Weighted clusters for the spin-1 bilinear-biquadratic model on the kagome lattice with bonds across the hexagons, J = (1, 1), b = −0.5

Spins 1 sit on the infinite kagome lattice with bonds across the hexagons. Its 2D cell has three sites (A1 to A3), and A2(0,1) is A2 shifted by (0,1) cells. Each cell's nine bonds form two symmetry classes:
class 1, J₁ = 1: A1–A2, A1–A2(0,1), A1–A3, A1–A3(−1,1), A2–A3, A2–A3(−1,0) (making a connected net)
class 2, J₂ = 1: A1–A1(1,0), A2–A2(1,−1), A3–A3(0,1) (diameters of the hexagons, making chains)
H = Σ J [Sᵢ·Sⱼ + b (Sᵢ·Sⱼ)²] counts each bond once, with b = −0.5 and ħ = 1. Bound the ground-state energy per site, e.

Bounds are rounded outwards (lower ones down, upper ones up), and a tiny safety margin can shift even round values. Gaps and percentages come from the printed numbers.

Let c₁, c₂ be the means of ⟨S·S⟩ over each class and q₁, q₂ those of ⟨(S·S)²⟩ over each class. Then e = 2c₁ + c₂ − q₁ − 0.5 q₂. One bond has S·S = −2, −1, 1 at total spin 0, 1, 2, with levels −4, −1.5, 0.5. Term by term, e ≥ −3 × 4 = −12.0000.

Any state bounds e from above. These repeat a unit along the given cell vectors, perhaps with commuting or disjoint gates on top, so that interval arithmetic can evaluate them on the infinite lattice.
optimized unit | repeated by | e ≤
twelve unentangled spins | (2,0) (0,2) | −4.5641
two 10-site and one 4-site cluster | (2,0) (2,−4) | −4.8124
two 10-site and one 4-site cluster joined by six 3-site and three 2-site gates | (2,0) (2,−4) | −4.8949

For Anderson's cluster bound, spread one cell's total couplings, 6 for c₁, 3 for c₂, −3 for q₁ and −1.5 for q₂, over the matching terms in a cluster, to make an operator W. Averaged over its symmetry copies, ⟨W⟩ = 3e in the ground state, so e ≥ λ/3 for its lowest eigenvalue λ. The weights can be tuned, and other terms added with weights that cancel over equivalent places, since neither changes that average. These are six of 36 clusters tried with tuned weights, each the best trade-off of bound and simplicity in its size range, except III, picked as a weaker contrast:
I, a square: A1, A2, A3(−1,0), A1(−1,0)
II, a class-1 bond with one of its nine neighbours and two further sites: A1, A2, A3, A3(0,1), A3(0,−1)
III, a square with two of its twelve neighbours: A1, A3, A3(0,1), A1(1,0), A2(1,0), A2(0,1)
IV, A1 with its six neighbours: A1, A1(1,0), A1(−1,0), A2, A3, A2(0,1), A3(−1,1)
V, A1 with its six neighbours and one further site: A1, A2, A3, A2(0,1), A3(−1,1), A1(−1,0), A2(−1,1), A1(1,0)
VI, A1 with its six neighbours and two further sites: A1, A2, A3, A2(0,1), A3(−1,1), A1(−1,0), A2(−1,1), A1(1,0), A2(1,0)

The table has certified lower bounds on e, with the number of free weights in brackets. The gap is from a row's best bound to the best trial state's energy, relative to 2.8949, that state's depth below the infinite-temperature energy −2.
cluster | sites | bonds by class | equal weights | tuned weights | added pair terms | added four-site terms | gap | seconds
I | 4 | 3+1 | −8.7471 | −8.6870 (2) | none free | none free | 131% | <0.1
II | 5 | 3+2 | −6.5291 | −5.8331 (2) | none free | none free | 32% | 0.1
III | 6 | 6+3 | −7.6943 | none free | none free | none free | 97% | 0.1
IV | 7 | 6+2 | −6.4924 | −5.5500 (2) | −5.5499 (4) | none free | 23% | 0.4
V | 8 | 8+3 | −6.2607 | −5.5456 (18) | −5.4996 (42) | −5.4652 (138) | 20% | 33
VI | 9 | 10+4 | −6.2503 | −5.5438 (10) | −5.4851 (24) | not run | 20% | 6
On V, tuned weights close 52% of the gap from −6.2607, added pair terms 3.4% and added four-site terms 2.5%. The 5 sites of II beat the 6 of III by 1.8612.

Number the sites of IV from 1 to 7. Each row's terms share its weight evenly.
for | terms | equal weight | mean in a ground state of that W | tuned weight
c₁ | 1–4, 1–5, 1–6, 1–7 | 4 | −0.010 | 4.16
c₁ | 4–5, 6–7 | 2 | −1.978 | 1.84
c₂ | 1–2, 1–3 | 3 | −1.432 | 3
q₁ | 1–4, 1–5, 1–6, 1–7 | −2 | 1.465 | −3.05
q₁ | 4–5, 6–7 | −1 | 3.978 | 0.05
q₂ | 1–2, 1–3 | −1.5 | 2.851 | −1.5
Equal weights let c₁ be −1.978 on 4–5 but −0.010 on the equivalent 1–4. Tuning gives these two terms the weights 0.92 and 1.0, and both means become −0.585 in a mixture of the tuned W's lowest states. For total Sᶻ = 2, 3, 4, 5, 6, W's lowest levels are −16.6534, −16.6534, −16.6534, −16.6372, −3.9000, and no other sector goes below the least of them. With these rounded weights, interval Cholesky factorization proves W ≥ −16.6535, so e ≥ −5.5512. The table's −5.5500 comes from a separate certificate, with the weights tuned to seven decimals.

The best lower bound is the table's entry for V with added four-site terms, whose certificate isn't printed. So −5.4652 ≤ e ≤ −4.8949, which is 0.3308 to 0.9011 below the unentangled state's −4.5641. Diagonalizing 9 sites with periods (1,1) (1,−2) gives an uncertified −4.6823, which the upper bound rules out for the infinite lattice.
uncertified mean | optimum of cluster V | best trial state | difference × coefficient in e
c₁ | −0.5575 | −0.5530 | 0.0090
c₂ | −1.2575 | −1.0612 | 0.1963
q₁ | 1.8384 | 1.6615 | 0.1769
q₂ | 2.5085 | 2.1327 | 0.1879
The last column adds up to 0.5701, which differs from cluster V's gap of 0.5703 as its optimum's means are only approximate.

Retuning cluster V, without added terms, at other values of b gives these bounds, beside its uncertified means:
b | e ≥ | c₁ | c₂ | q₁ | q₂
−1.1 | −9.3591 | −0.55 | −1.11 | 2.00 | 2.51
−0.9 | −8.0670 | −0.56 | −1.18 | 1.94 | 2.53
−0.7 | −6.7945 | −0.57 | −1.24 | 1.88 | 2.54
−0.3 | −4.3254 | −0.60 | −1.33 | 1.75 | 2.51
−0.1 | −3.1443 | −0.62 | −1.33 | 1.67 | 2.44
0.3 | −0.9725 | −0.68 | −1.12 | 1.49 | 2.04
Used as a trial state at another b, the original ground state has energy e + (2q₁ + q₂)(b + 0.5), which can't be below that row's bound. Since e ≤ −4.8949, b = 0.3 gives 2q₁ + q₂ ≥ (−0.9725 + 4.8949)/0.8 ≥ 4.903 and b = −1.1 gives 2q₁ + q₂ ≤ (−9.3591 + 4.8949)/(−0.6) ≤ 7.441.